Testing the textbook uncertainty estimate for a three-term power-law potential on the half-line

(a) A particle on the half-line x > 0, with ψ(0) = 0, has H = −d²/dx² + V with V = 4x³ − x²/4 − 1/x (ħ²/2m = 1). E₀ is its lowest energy. The kinetic energy here is at least ⟨1/x⟩². Let C be the minimum over s > 0 of F = 1/s² + V(s). Prove or refute the claim E₀ ≥ C.
(b) As in (a), with V = 4x³ − x²/4 − 4/x.
(c) As in (a), with V = 4x³ − x²/4 − 10/x.

Bounds, including those on C, are rounded outwards (lower ones down, upper ones up). Gaps and percentages come from the rounded numbers as printed.

(a) Writing ψ = xf(x) makes f a radial function in 3 dimensions, with ∇²f = f″ + 2f′/x and weight x².

Jensen's inequality would settle it if V were convex in 1/x, but −x²/4 is concave in it. Here F = 4s³ − s²/4 − 1/s + 1/s², and
  s²(F − 9/5) = 4s⁵ − s⁴/4 − 9s²/5 − s + 1 = s(s − 2/3)²(4s² + 61s/12 + 5) + (352/135)(s − 435/704)² + 19/4224 ≥ 0
while F(2/3) = 32/27 − 1/9 − 3/2 + 9/4 = 197/108 < 1.825. So C is at most that, and at least 9/5 = 1.8.

For real W(x), integrating ‖f′ + Wf‖² by parts gives H = A†A + U, with A = d/dx + W and U = V + div W − W², where div W = W′ + 2W/x (it is enough to treat f that vanish near x = 0). As A†A ≥ 0, E₀ ≥ inf U, and a number lies under U if the difference can be written with no negative term. With W = bx + a/x, U = 4x³ − (b² + 1/4)x² + 3b − 2ab − 1/x + (a − a²)/x², and inf U is largest near a = 0.109 and b = 2.35. For W = 9x/4 + 1/(8x),
  div W = 27/4 + 1/(8x²) and W² = 81x²/16 + 9/16 + 1/(64x²)
  U = 4x³ − 85x²/16 + 99/16 − 1/x + 7/(64x²)
  x²(U − 11/3) = 4x⁵ − 85x⁴/16 + 121x²/48 − x + 7/64 = (x − 1/4)²[(x − 3/4)²(4x + 207/80) + (1/10)(x − 11/8)²] + (25/192)(x − 9/40)² ≥ 0
so E₀ ≥ 11/3 > 3.666. That exceeds C, so the claim is true here.

Upper bound. The mean energy of any trial state is at least E₀. The state f = e^(−a²x²/2) has ⟨xⁿ⁺²⟩/⟨xⁿ⟩ = (n + 3)/(2a²) and ⟨x⟩ = 2/(√π·a), and kinetic energy 3a²/2. So ⟨H⟩ = 3a²/2 + 16/(√π·a³) − 3/(8a²) − 2a/√π, which has a minimum near a = 1.62, and a = 8/5 gives E₀ ≤ 96/25 + 125/(32√π) − 75/512 − 16/(5√π) < 4.092.

So 3.666 ≤ E₀ ≤ 4.092, a gap of 11% of the kinetic energy (3.96). Numerically (uncertified) E₀ ≈ 4.0782. On the same scale the lower bound misses it by 10%, and the upper by 0.35%. C ≈ 1.8209 lies below the numerical E₀ by 57% of that scale.

(b) Jensen's inequality would settle it if V were convex in 1/x, but −x²/4 is concave in it. Here F = 4s³ − s²/4 − 4/s + 1/s², and
  s²(F + 59/16) = 4s⁵ − s⁴/4 + 59s²/16 − 4s + 1 = (s − 1/2)²(4s³ + 15s²/4 + 11s/4 + 7/32) + (169/32)(s − 11/26)² ≥ 0
while F(5/12) = 125/432 − 25/576 − 48/5 + 144/25 < −3.59. So C is at most that, and at least −59/16 > −3.69.

With W = bx + a, U = 4x³ − (b² + 1/4)x² − 2abx + 3b − a² + (2a − 4)/x, and inf U is largest near a = 2.00 and b = 0.813. For W = x + 2,
  div W = 3 + 4/x and W² = x² + 4x + 4
  U = 4x³ − 5x²/4 − 4x − 1
  U + 25/8 = 4x³ − 5x²/4 − 4x + 17/8 = (x − 3/4)²(4x + 3) + (7/4)(x − 1/2)² ≥ 0
so E₀ ≥ −25/8 > −3.13. That exceeds C, so the claim is true here.

Upper bound. The state f = e^(−ax) has ⟨xⁿ⁺¹⟩/⟨xⁿ⟩ = (n + 3)/(2a), and kinetic energy a². So ⟨H⟩ = a² + 30/a³ − 3/(4a²) − 4a, which has a minimum near a = 2.75, and a = 3 gives E₀ ≤ 9 + 10/9 − 1/12 − 12 = −71/36 < −1.97.

A more flexible state does better. Take f = (1 + 4x)φ with φ = e^(−4x), so that f′/φ = −16x. Averaging over the normalized φ², ⟨xⁿ⁺¹⟩/⟨xⁿ⟩ = (n + 3)/8, so ⟨1/x⟩ = 4, ⟨x⟩ = 3/8, ⟨x²⟩ = 3/16, ⟨x³⟩ = 15/128, ⟨x⁴⟩ = 45/512 and ⟨x⁵⟩ = 315/4096. Then
  norm = ⟨16x² + 8x + 1⟩ = 3 + 3 + 1 = 7
  kinetic = ⟨256x²⟩ = 48
  potential = ⟨64x⁵ + 28x⁴ + 2x³ − x²/4 − 64x − 32 − 4/x⟩ = 315/64 + 315/128 + 15/64 − 3/64 − 24 − 32 − 16 = −8247/128
and E₀ ≤ (48 − 8247/128)/7 = −2103/896 < −2.34.

So −3.13 ≤ E₀ ≤ −2.34, a gap of 12% of the kinetic energy (6.76). Numerically (uncertified) E₀ ≈ −2.443. On the same scale the lower bound misses it by 10%, and the upper bounds −1.97 and −2.34 by 7.0% and 1.5%. C ≈ −3.637 lies below the numerical E₀ by 18% of that scale.

(c) Jensen's inequality would settle it if V were convex in 1/x, but −x²/4 is concave in it. Here F = 4s³ − s²/4 − 10/s + 1/s², and
  s²(F + 1249/50) = 4s⁵ − s⁴/4 + 1249s²/50 − 10s + 1 = (s − 1/5)²(4s³ + 27s²/20 + 19s/50 + 12139/500) + (4/5)(s − 19/100)² ≥ 0
while F(1/5) = 4/125 − 1/100 − 50 + 25 = −12489/500 = −24.978. So C is at most that, and at least −1249/50 = −24.98.

With W = bx + a, U = 4x³ − (b² + 1/4)x² − 2abx + 3b − a² + (2a − 10)/x, and inf U is largest near a = 5.00 and b = 0.0914. For W = x/8 + 5,
  div W = 3/8 + 10/x and W² = x²/64 + 5x/4 + 25
  U = 4x³ − 17x²/64 − 5x/4 − 197/8
  U + 374/15 = 4x³ − 17x²/64 − 5x/4 + 37/120 = 4x(x − 3/8)² + (175/64)(x − 58/175)² + 67/8400 ≥ 0
so E₀ ≥ −374/15 > −24.9334. That exceeds C, so the claim is true here.

Upper bound. The state f = e^(−ax) has ⟨xⁿ⁺¹⟩/⟨xⁿ⟩ = (n + 3)/(2a), and kinetic energy a². So ⟨H⟩ = a² + 30/a³ − 3/(4a²) − 10a, which has a minimum near a = 5.06, and a = 51/10 gives E₀ ≤ 2601/100 + 10000/44217 − 25/867 − 51 < −24.7926.

A more flexible state does better. Take f = (1 − x/2)φ with φ = e^(−9x/2), so that f′/φ = 9x/4 − 5. Averaging over the normalized φ², ⟨xⁿ⁺¹⟩/⟨xⁿ⟩ = (n + 3)/9, so ⟨1/x⟩ = 9/2, ⟨x⟩ = 1/3, ⟨x²⟩ = 4/27, ⟨x³⟩ = 20/243, ⟨x⁴⟩ = 40/729 and ⟨x⁵⟩ = 280/6561. Then
  norm = ⟨x²/4 − x + 1⟩ = 1/27 − 1/3 + 1 = 19/27
  kinetic = ⟨81x²/16 − 45x/2 + 25⟩ = 3/4 − 15/2 + 25 = 73/4
  potential = ⟨x⁵ − 65x⁴/16 + 17x³/4 − x²/4 − 5x/2 + 10 − 10/x⟩ = 280/6561 − 325/1458 + 85/243 − 1/27 − 5/6 + 10 − 45 = −234233/6561
and E₀ ≤ (73/4 − 234233/6561)/(19/27) < −24.7985.

So −24.9334 ≤ E₀ ≤ −24.7985, a gap of 0.53% of the kinetic energy (25.6). Numerically (uncertified) E₀ ≈ −24.79988. On the same scale the lower bound misses it by 0.52%, and the upper bounds −24.7926 and −24.7985 by 0.028% and 0.0054%. C ≈ −24.97806 lies below the numerical E₀ by 0.70% of that scale.